The best order of 6 unequal ions in a quartic well

6 classical particles move on the x axis: 4 of kind A (charge q = 1, trap energy 0.25x⁴) and 2 of kind B (charge q = 9, trap energy 2.25x⁴). A pair at distance r adds qq′/r. Find the order in the ground state, and enclose its energy E₀.

Bounds, including the cost of other orders, are rounded outwards (lower ones down, upper ones up), and the closest rival's energy down and its slack up. Percentages come from the printed bounds.

In a fixed order each pair energy is convex in x′ − x, so it lies above its tangent at trial positions, a constant force qq′/r². The particles then decouple. With G the net force on one from the others, minimizing qx⁴/4 − Gx gives E ≥ E_trial − Σ [qx⁴/4 − Gx + ¾(G⁴/q)^(1/3)] for that whole order. Take ABAABA at −2.211, −1.242, −0.23, 0.23, 1.242, 2.211. For each later particle, a row gives the distance, the pair energy and the force on that particle.
A₁ | 0.969, 9.287926, 9.5851 | 1.981, 0.504796, 0.2548 | 2.441, 0.409668, 0.1678 | 3.453, 2.606429, 0.7548 | 4.422, 0.226142, 0.0511
B₂ | 1.012, 8.893281, 8.7878 | 1.472, 6.11413, 4.1536 | 2.484, 32.608696, 13.1275 | 3.453, 2.606429, 0.7548
A₃ | 0.46, 2.173913, 4.7259 | 1.472, 6.11413, 4.1536 | 2.441, 0.409668, 0.1678
A₄ | 1.012, 8.893281, 8.7878 | 1.981, 0.504796, 0.2548
B₅ | 0.969, 9.287926, 9.5851
particle | G | qx³ | slack
A₁ | −10.8136 | −10.8085 | 8.8×10⁻⁷
B₂ | −17.2386 | −17.2428 | 2.1×10⁻⁷
A₃ | −0.0047 | −0.0122 | 0.00021
A₄ | 0.0047 | 0.0122 | 0.00021
B₅ | 17.2386 | 17.2428 | 2.1×10⁻⁷
A₆ | 10.8136 | 10.8085 | 8.8×10⁻⁷
The rows' pair energies sum to 13.034961 + 50.222536 + 8.697711 + 9.398077 + 9.287926, and the trap adds 22.657985. The minimum for ABAABA is therefore in [113.29877, 113.29920].

trial for ABAABA | lower | upper | gap/E₀
equal spacing 0.9 from −2.25, matched to the equilibrium | 86 | 116 | 26%
equilibrium rounded to 0.1 | 110.6 | 113.6 | 2.6%
equilibrium rounded to 0.01 | 113.281 | 113.300 | 0.017%
equilibrium rounded to 0.001 | 113.29877 | 113.29920 | 0.00038%

The closest rival, ABAAAB, taken at −2.225, −1.265, −0.302, 0.115, 0.531, 1.479, has the unbalanced forces 0.009, 0.006, −0.026, 0.042, −0.023, −0.014, so it can't go below its energy less its slack, 113.3371 − 0.0079 = 113.3292. Certifying all 9 orders (up to reflection) at their equilibria, in interval arithmetic, took 0.02 s.
rank | order | spacings | E, at least
1 | ABAABA | 0.97, 1.01, 0.46, 1.01, 0.97 | 113.29919
2 | ABAAAB | 0.96, 0.96, 0.42, 0.42, 0.95 | 113.3370
3 | BAAAAB | 0.91, 0.39, 0.38, 0.39, 0.91 | 113.666
4 | AABAAB | 0.41, 0.89, 1.02, 0.46, 0.99 | 114.39
5 | AABABA | 0.41, 0.90, 1.11, 1.09, 0.98 | 114.74
6 | AAABAB | 0.38, 0.37, 0.87, 1.10, 1.07 | 116.36
7 | AABBAA | 0.42, 0.91, 1.92, 0.91, 0.42 | 116.81
8 | AAABBA | 0.39, 0.37, 0.88, 1.90, 0.98 | 117.31
9 | AAAABB | 0.37, 0.34, 0.36, 0.88, 1.84 | 118.92
The first equilibrium's energy is at most 113.29920. So 113.29919 ≤ E₀ ≤ 113.29920, and the ground state is ABAABA. Any inequivalent order costs at least 0.037 more, about 0.033% of E₀.